The ²K terms of g⁷ with contact repulsion: a test of Hund's first rule by pair counting

Seven spin-½ fermions occupy the 18 states of one l = 4 shell, without spin–orbit coupling. With n_λ the number of pairs of orbital angular momentum λ,
H = 100 n₀ + 26 n₂ + 16 n₄ + 14 n₆ + 20 n₈,
scaled and rounded from a contact repulsion. Bound E, the lowest of the 39 ²K terms, and compare it with the term that Hund's rules pick.

Bounds are rounded outwards (lower ones down, upper ones up), and the certificate's collected terms down. Gaps and percentages come from the printed numbers.

Hund's term ⁸K occurs once and contains the determinant with m = 4, 3, 2, 1, 0, −1, −2 up. That has n₁ = 5/3, n₃ = 35/9, n₅ = 55/9 and n₇ = 28/3, so E(⁸K) = 0.

Minimizing ⟨H⟩ over mean n_λ ≥ 0, under conditions that every state obeys, bounds E from below. Of the 21 pairs, spin 1/2 makes Y = n₁ + n₃ + n₅ + n₇ = S(S + 1)/2 + 3·7·5/8 = 27/2 triplets. L = 7 fixes X = 2 n₁ + 6 n₂ + 12 n₃ + 20 n₄ + 30 n₅ + 42 n₆ + 56 n₇ + 72 n₈ at 56 + 7·5·20 = 756. So E ≥ 105.0, at n₅ = 315/26, n₆ = 15/2 and n₇ = 18/13. The squares of the charge and spin multipoles of rank k ≤ 8 can't be negative: G_k = 7 + 2 Σ R_k n_λ ≥ 0 and G′_k = 21 + 2 (Σ_(λ odd) − 3 Σ_(λ even)) R_k n_λ ≥ 0, with the 6j symbol R_k = 9(−1)^λ{4 4 λ; 4 4 k}. With v particles unpaired (the seniority), the quasi-spin Casimir gives n₀ = (7 − v)(13 − v)/36. The levels divide into 2 with v = 3, 11 with v = 5 and 26 with v = 7, so n₀ ≤ 10/9.

Each step imposes the violated condition that raises the bound most. Bounds come from the unrounded minima.
1. G₂ = 7 + (1540 n₀ + 1309 n₁ + 883 n₂ + 334 n₃ − 230 n₄ − 665 n₅ − 791 n₆ − 392 n₇ + 784 n₈)/770 is −11.9 there. Imposing G₂ ≥ 0 gains nothing, but moves the minimum to n₁ ≈ 4.03, n₅ = 146/39, n₆ = 15/2 and n₇ ≈ 5.73.
2. G₃ = 7 − (770 n₀ + 539 n₁ + 167 n₂ − 191 n₃ − 365 n₄ − 245 n₅ + 119 n₆ + 392 n₇ − 196 n₈)/385 is −4.41 there. Imposing G₃ ≥ 0 gains nothing, but moves the minimum to n₁ ≈ 0.798, n₃ ≈ 6.17, n₅ ≈ 0.0131, n₆ = 15/2 and n₇ ≈ 6.52.
3. G′₄ = 21 − (6006 n₀ − 1001 n₁ − 897 n₂ + 949 n₃ − 1401 n₄ − 581 n₅ + 2163 n₆ + 784 n₇ + 588 n₈)/1001 is −5.36 there. Imposing G′₄ ≥ 0 gives E ≥ 106.7, at n₁ ≈ 1.27, n₃ ≈ 4.68, n₄ ≈ 0.896, n₅ ≈ 0.807, n₆ ≈ 6.60 and n₇ ≈ 6.75.
Now all 16 hold. For a certificate, subtract the conditions with rounded multipliers, collect terms, and give all 21 pairs the lowest coefficient:
H ≥ H − 1.29 G₂ − 0.901 G₃ − 0.335 G′₄ + 15.3 (Y − 27/2) − 0.0573 (X − 756)
≥ −185.604 + 101.232 n₀ + 13.918 n₁ + 24.267 n₂ + 13.923 n₃ + 13.916 n₄ + 13.927 n₅ + 13.920 n₆ + 13.927 n₇ + 14.299 n₈
≥ −185.604 + 21·13.916 ≥ 106.6. The unrounded certificate, which isn't printed, proves the stronger 106.7.

The best ²K vector in 360 determinants, with n_λ ≈ 1×10⁻⁶, 1.59, 0.16, 3.46, 1.66, 2.94, 4.28, 5.50, 1.40, gives E ≤ 118.7. Its excess of 12.1 over 106.6 comes from the certificate's terms (multiplier times value in the unrounded state), led by 1.29·2.59 for G₂ (28%), 0.901·3.65 for G₃ (27%), 0.335·9.11 for G′₄ (25%), 10.351·0.157 for n₂ (13%) and 0.383·1.40 for n₈ (4%). The other 3% is rounding and smaller terms. The linear program (3 ms) leaves a gap of 10% of 118.7, that vector's distance to ⁸K. For O cubic in the fermion operators, O†O + OO† ≥ 0 has no three-body part. These T1 and T2 conditions (0.1 s) raise the bound to 112.7 (gap 5.1%).
So 112.7 ≤ E − E(⁸K) ≤ 118.7, with the lower bound from the run with T1 and T2, whose own certificate isn't printed. The ²K terms obey Hund's first rule, as the sum rules already show.

Lower and upper bounds on the lowest term of each of these types, measured from ⁸K:
term | how many | linear program | + T1, T2 | at most
²F | 31 | 105.0 | 110.7 | 118.1
²G | 37 | 105.0 | 111.0 | 116.3
²H | 39 | 105.3 | 111.4 | 119.0
²I | 40 | 105.9 | 112.0 | 118.7
²K | 39 | 106.7 | 112.7 | 118.7
²L | 36 | 107.7 | 113.5 | 119.7
²M | 32 | 108.8 | 114.5 | 120.1
²N | 27 | 110.0 | 115.9 | 121.2
²O | 22 | 111.3 | 117.3 | 125.3